Closed-form bounds for a C₁₂H₁₂ hydrocarbon with one square in the Hubbard model

The molecule is C₁₂H₁₂, with the SMILES C=CC=C(C=C)C1=CC(=C)C1=C. Its 12 carbons, numbered in that order, have one π orbital each, and the 12 bonds are 1–2–3–4–5–6, 7–8–9–10, 11–12, 4–7, 7–11 and 9–11. The Hamiltonian is H = −t Σ hᵢⱼ + U Σ nᵢ↑nᵢ↓, where hᵢⱼ = Σσ (c†ᵢσ cⱼσ + h.c.) hops along a bond. Here t = 1 and U = 2.4, so energies are in units of t.

We bracket E₀, the lowest energy of this finite lattice model with 12 π electrons, from the bond graph and its spectrum. Working figures are rounded, while bounds come from interval arithmetic.

Bounds are rounded outwards (lower ones down, upper ones up), and working figures to the nearest. Gaps and percentages come from the printed bounds, and a percentage after “at least” is rounded down.

The graph is bipartite, with the six atoms 1, 3, 5, 7, 9 and 12 on one sublattice and six on the other, so by Lieb's theorem the ground state has spin 0. Its adjacency matrix A has no zero eigenvalues, and the eigenvalues are ±x, where y = x² solves y⁶ − 12y⁵ + 48y⁴ − 79y³ + 55y² − 15y + 1 = 0. So x = 2.4115, 1.8140, 1.2744, 0.8285, 0.6982 and 0.3101. Dropping the repulsion gives E₀ ≥ −2Σx ≥ −14.674.

Langer and Mattis's bound splits H − 7.2 by spin, into two copies of Tσ + 0.6Σsᵢ(nᵢσ − ½), where Tσ is one spin's hopping and sᵢ = 2nᵢ,−σ − 1 = ±1 is conserved. With s the diagonal matrix of those signs, each is at least −½tr√(A² + 0.36 − 0.6(As + sA)). Changing sign on one sublattice reverses only the last term, so by concavity it can be dropped:
E₀ ≥ 7.2 − tr√(A² + 0.36) ≈ 7.2 − 2(2.4850 + 1.9107 + 1.4086 + 1.0229 + 0.9206 + 0.6754) = −9.6464, and the certified bound is E₀ ≥ −9.647.

Counting closed walks avoids the eigenvalues. From tr A² = 24, Jensen's inequality gives E₀ ≥ 7.2 − 12√(2 + 0.36) ≥ −11.235. The graph has 12 bonds, 16 two-bond paths, 21 three-bond paths, four three-armed stars, one 4-cycle and three tailed 4-cycles, so tr A⁴ = 2×12 + 4×16 + 8×1 = 96 and tr A⁶ = 2×12 + 12×16 + 6×21 + 12×4 + 48×1 + 12×3 = 474. The Gauss rule with these moments of y = x² has nodes at the roots of 8y² − 47y + 30, 0.729 and 5.146, with weights 8.547 and 3.453. It can only overestimate √(y + 0.36), whose fourth derivative is negative, so E₀ ≥ −9.822, which recovers 89% of the 1.588 that Jensen lost.

For upper bounds, let the two spins fill the negative levels of −A with opposite staggered potentials ±Δ. At Δ = 0.7, with ω = √(x² + Δ²), each eigenvalue ±x contributes −x²/ω to the hopping energy and Δ/ω to the total staggered moment.

x | eigenvalues | ω | x²/ω | Δ/ω
2.4115 | 2 | 2.511 | 2.316 | 0.279
1.8140 | 2 | 1.944 | 1.693 | 0.360
1.2744 | 2 | 1.454 | 1.117 | 0.481
0.8285 | 2 | 1.085 | 0.633 | 0.645
0.6982 | 2 | 0.989 | 0.493 | 0.708
0.3101 | 2 | 0.766 | 0.126 | 0.914

The hopping energy is −12.756, and the moment per atom is m = 0.5645. Each atom's double occupancy is (1 − mᵢ²)/4, and uneven moments only lower the total, so this spin-density wave's repulsion is at most 7.2(1 − m²) ≈ 4.906, and E₀ ≤ −7.849. A self-consistent unrestricted determinant reaches −7.915, with |n↑ − n↓| = 0.68 (1, 10), 0.65 (12), 0.64 (6), 0.63 (8), 0.53 (3), 0.48 (7), 0.46 (5), 0.45 (11), 0.44 (2), 0.43 (9) and 0.40 (4) on the atoms in brackets.

The free determinant Φ can also be mixed with Σ(nᵢ↑ − ½)(nᵢ↓ − ½)Φ. Φ's bond orders pᵢⱼ = (sign A)ᵢⱼ are 0.849 (1–2), 0.515 (2–3), 0.694 (3–4), 0.432 (4–5), 0.451 (4–7), 0.894 (5–6), 0.693 (7–8), 0.351 (7–11), 0.426 (8–9), 0.839 (9–10), 0.314 (9–11) and 0.880 (11–12). Before rounding, they have Σp⁴ = 3.0348 over all pairs and Σp³ = 3.7241 over bonds. By Wick's theorem the new state has norm² v = (12 + 2×3.0348)/16 = 1.1294, and lies (14.6734 + 2×3.7241)/(4v) = 4.8968 above Φ. This two-state mixture has about −7.4734 + 2.4484 − √(2.4484² + 5.76v), and gives E₀ ≤ −8.560.

With the two-state mixture, −9.647 ≤ E₀ ≤ −8.560, a gap of 13% of that state's binding energy from separate atoms. A Lanczos vector over 853,776 determinants reaches −9.001, so at least 40% of that gap is on the upper side. Redoing the closed-form constructions at other U, with Δ retuned (to 0, the free determinant, for U ≤ 1), gives:

U | E₀ ≥ | ≤ spin-density wave | ≤ two-state mixture | gap to the best of these
0.5 | −13.291 | −13.173 | −13.230 | 0.46%
1 | −12.120 | −11.673 | −11.894 | 1.9%
2 | −10.257 | −8.777 | −9.467 | 8.3%
4 | −7.735 | −5.391 | −5.130 | 43%
8 | −5.024 | −2.911 | 2.928 | 73%
16 | −2.837 | −1.488 | 18.597 | 91%